10 particles with the Gaussian core exp(−2r²) in a periodic 3D cell

10 identical classical particles lie in a periodic cell of volume 10, which is a 1 : 1 : 2 box. They and their images interact by v(r) = exp(−2r²). Enclose e₀, the least value of the energy per particle e.

Bounds, including those on the frustration, are rounded outwards (lower ones down, upper ones up). Gaps come from the printed bounds.

The edges are 1.71, 1.71, 3.42, and the wave exp(2πik·x) with indices (n₁ n₂ n₃) has k² = q/11.696, where q = 4n₁² + 4n₂² + n₃². Take Ewald's split v = s + w with w = v and s = 0, as this Gaussian is wide, and let a hat denote the Fourier transform. Then e = b + ½ Σ s(r) + ½ Σ m ŵ(k). The first sum is over a particle's partners and images, averaged over particles, and the second over k ≠ 0, with m = |Σ exp(2πik·x)|²/100. The constant is b = [ŵ(0) − w(0)]/2 = 0.48435. Both sums are nonnegative, so e₀ ≥ 0.4843.

A Bravais lattice fits if its reciprocal basis has integer indices with determinant ±10. The best found are:
basis | q | first three r (partners) | ½ Σ m ŵ | e, at most
(1 1 2) (1 −1 2) (1 −1 −3) | 12, 12, 17 | 0.967 (2), 1.108 (4), 1.209 (4) | 0.0318 | 0.5162
(1 −1 −2) (1 1 −2) (1 0 3) | 12, 12, 13 | 0.967 (2), 1.054 (4), 1.233 (2) | 0.0360 | 0.5204
(1 −1 −1) (1 0 3) (1 1 −3) | 9, 13, 17 | 0.921 (2), 1.026 (2), 1.095 (2) | 0.0555 | 0.5399
(1 1 1) (1 −1 −2) (1 −1 3) | 9, 12, 17 | 0.872 (2), 1.026 (2), 1.209 (4) | 0.0603 | 0.5447
None of 304 numerical descents beats the first.

Following Delsarte and Yudin, move a function g(x) = Σ g_k cos(2πk·x)/10 from the first sum to the second. Both stay nonnegative if g lies below s summed over images and g_k ≥ −ŵ(k), and the bound rises by [g₀ − g(0)]/2. Linear programs find g, and Taylor bounds on boxes prove the inequality. Gaps are relative to the 0.0319 between b and the upper bound. Unused waves have g_k = 0, so their ½ Σ m ŵ is dropped, which is listed for the best trial on the same scale. The relaxed (dual) optimum can give an unused wave an impossible m ≤ −0.002, and the first with k² < 5.5 is named.
q up to | waves | lower bound | gap | dropped | violated | seconds
4 | 8 | no gain | – | 100% | – | 0.07
8 | 28 | no gain | – | 100% | – | 0.07
13 | 54 | 0.5009 | 48% | 22% | m(1 1 4) = −0.30 | 0.4
25 | 150 | 0.5119 | 13% | under 0.1% | m(1 1 5) = −0.27 | 0.5
41 | 296 | 0.5125 | 12% | under 0.1% | m(1 1 6) = −0.034 | 1.2
57 | 482 | 0.5126 | 11% | under 0.1% | m(0 0 8) = −0.16 | 1.6
So 0.5126 ≤ e₀ ≤ 0.5162.

Some waves of the best certificate, with m averaged over those related by symmetry (uncertified; 0 means zero within the solvers' tolerance):
indices | number | q | k | ŵ | ŵ + g_k | m, relaxed | m, trial
(0 0 1) | 2 | 1 | 0.292 | 1.29 | 1.16 | 0 | 0
(0 0 2) | 2 | 4 | 0.585 | 0.364 | 0.293 | 0 | 0
(1 0 0) | 4 | 4 | 0.585 | 0.364 | 0.289 | 0 | 0
(1 0 1) | 8 | 5 | 0.654 | 0.239 | 0.178 | 0 | 0
(1 0 2) | 8 | 8 | 0.827 | 0.0673 | 0.0355 | 0 | 0
(1 1 0) | 4 | 8 | 0.827 | 0.0673 | 0.0322 | 0 | 0
(0 0 3) | 2 | 9 | 0.877 | 0.0442 | 0.0214 | 0 | 0
(1 1 1) | 8 | 9 | 0.877 | 0.0442 | 0.0164 | 0 | 0
(1 1 2) | 8 | 12 | 1.013 | 0.0125 | 0 | 0.39 | 0.50
(1 0 3) | 8 | 13 | 1.054 | 0.00817 | 2.7×10⁻⁶ | 0 | 0
(0 0 4) | 2 | 16 | 1.170 | 0.00230 | 0 | 0.22 | 0
(2 0 0) | 4 | 16 | 1.170 | 0.00230 | 0 | 0.65 | 0.50
(1 1 3) | 8 | 17 | 1.206 | 0.00151 | 0 | 0.66 | 0.50
(2 0 1) | 8 | 17 | 1.206 | 0.00151 | 0 | 0.22 | 0.25
(1 0 4) | 8 | 20 | 1.308 | 0.000426 | 0.0014 | 0 | 0
(2 0 2) | 8 | 20 | 1.308 | 0.000426 | 0.00055 | 0 | 0
(2 1 0) | 8 | 20 | 1.308 | 0.000426 | 2.7×10⁻⁶ | 0 | 0
(2 0 4) | 8 | 32 | 1.654 | 2.70×10⁻⁶ | 0.00011 | 0 | 0.25
Over all waves, and from unrounded values, the trial's ½ Σ (ŵ + g_k) m is 4% of the gap, with 3% from (2 0 4), and its pairs' s − g is the rest.

The infinite bcc crystal has e = 0.50793. This cell provably frustrates it, by between 0.0046 and 0.0083 per particle.